The transverse-field Ising model on a 12-site fragment of the body-centred cubic lattice, at Γ = 0.5

With Pauli matrices on 12 sites, H = C − Γ Σ Xᵢ and C = Σ J ZᵢZⱼ over 16 bonds:
J = 1 on 1–2, 1–3, 2–4, 2–5, 2–6, 3–5, 3–6, 3–8, 5–10, 7–10, 7–11, 8–10, 8–11, 9–11, 10–12, 11–12
Bound the lowest energy E₀.

Bounds are rounded outwards (lower ones down, upper ones up), and the values g(b) are rounded down before they are summed. Errors come from the printed bounds.

C is least, −16, in 2 configurations, such as {2,3,10,11} down. So −16 − 12×0.5 = −22 ≤ E₀ ≤ −16. Give each site half of its bonds' energy, of size at most ½Σ|J|. Xᵢ anticommutes with that, so E₀ ≥ −2×√(0.5² + 0.5²) − 4×√(0.5² + 1²) − 2×√(0.5² + 1.5²) − 4×√(0.5² + 2²) ≥ −17.295.

No off-diagonal element is positive, so E₀ ≥ min Hψ/ψ over configurations, for any ψ > 0 (Barta). Take ψ = r^(C/2) with r = 0.564. If flipping site i raises C by 2bᵢ, then Hψ/ψ = Σ g(bᵢ) with g(b) = −b/2 − 0.5×0.564ᵇ, which is at least −2.051 at b = 4, −1.59 at 3, −1.16 at 2, −0.782 at 1, −0.5 at 0, −0.387 at −1, −0.572 at −2, −1.287 at −3, −2.942 at −4. The worst configuration at each value of C:
C | configurations | down spins of the worst | Hψ/ψ
−16 | 2 | {2,3,10,11} | 4g(4) + 2g(3) + 4g(2) + 2g(1) ≥ −17.588
−14 | 4 | {2,3,4,10,11} | 3g(4) + 2g(3) + 5g(2) + g(1) + g(−1) ≥ −16.302
−12 | 12 | {1,4…9} | 2g(4) + 2g(3) + 5g(2) + 2g(1) + g(−2) ≥ −15.218
−10 | 44 | {2,3,5,10,11} | g(4) + g(3) + 7g(2) + 2g(1) + g(−3) ≥ −14.612
−8 | 112 | {2,3,10} | 3g(4) + g(3) + 2g(2) + 2g(1) + 2g(0) + g(−1) + g(−4) ≥ −15.956
−6 | 228 | {2,3,4,10} | 2g(4) + g(3) + 3g(2) + g(1) + 2g(0) + 2g(−1) + g(−4) ≥ −14.67
−4 | 436 | {1,2,4…9} | g(4) + g(3) + 3g(2) + 2g(1) + 2g(0) + g(−1) + g(−2) + g(−4) ≥ −13.586
−2 | 748 | {2,3,9} | 2g(4) + 2g(2) + 3g(1) + g(−1) + 3g(−2) + g(−4) ≥ −13.813
0 | 924 | {2,3} | 2g(4) + 2g(2) + 2g(1) + 2g(−1) + 2g(−2) + 2g(−4) ≥ −15.788
2 | 748 | {2,3,4} | g(4) + 3g(2) + g(1) + 3g(−1) + 2g(−2) + 2g(−4) ≥ −14.502
4 | 436 | {1,2,3} | 3g(2) + 2g(1) + 2g(−1) + 3g(−2) + 2g(−4) ≥ −13.418
6 | 228 | {1,4,6} | 3g(2) + g(1) + g(0) + g(−1) + 2g(−2) + 2g(−3) + 2g(−4) ≥ −14.751
8 | 112 | {2} | g(4) + g(1) + 2g(0) + 2g(−1) + 2g(−2) + g(−3) + 3g(−4) ≥ −15.864
10 | 44 | {2,4} | g(2) + 2g(0) + 3g(−1) + 2g(−2) + g(−3) + 3g(−4) ≥ −14.578
12 | 12 | {4,9} | 2g(1) + 6g(−2) + 2g(−3) + 2g(−4) ≥ −13.454
14 | 4 | {4} | g(1) + g(−1) + 5g(−2) + 2g(−3) + 3g(−4) ≥ −15.429
16 | 2 | {} | 2g(−1) + 4g(−2) + 2g(−3) + 4g(−4) ≥ −17.404
So Barta's bound is E₀ ≥ −17.588.

The eigenvector certifies −16.69631 ≤ E₀ ≤ −16.69630. It has mean X ≈ 0.23, and weight ≈ 0.82 on the 2 minima of C. Optimized Barta and Rayleigh bounds, with sizes counted after symmetry, and errors from that upper end relative to the 0.6963 that it gains below −16:
  log ψ ∝ C (1 parameter): −17.577 (126%) and −16.480 (31%)
  a weight per bond (6 parameters): −17.441 (107%) and −16.527 (24%)
  + ZᵢZⱼ at distance 2 (15 parameters, 0.1 s): −16.752 (8.0%) and −16.646 (7.2%)
  + all ZᵢZⱼ (26 parameters): −16.731 (5.0%) and −16.680 (2.3%)
  + any function of each bᵢ (31 parameters, 0.3 s): −16.7026 (0.90%) and −16.6919 (0.63%)
Minimizing ⟨H⟩ subject only to ⟨O†O⟩ ≥ 0 needs no enumeration. It gives −16.785 (13%; 83 moments) with O spanned by 1 and single Paulis, −16.785 (13%; 158 moments) with bond ZZ too and −16.6975 (0.17%; 848 moments, 0.7 s) with all bond strings.

The two simple lower bounds at other fields, each retuned:
Γ | anticommutation ≥ | r | Barta ≥ | E₀ ≤
0.25 | −16.35 | 0.463 | −16.55 | −16.17
1 | −20.45 | 0.68 | −20.70 | −18.68
3 | −39.87 | 0.8528 | −39.92 | −37.45
10 | −121.25 | 0.9514 | −121.26 | −120.40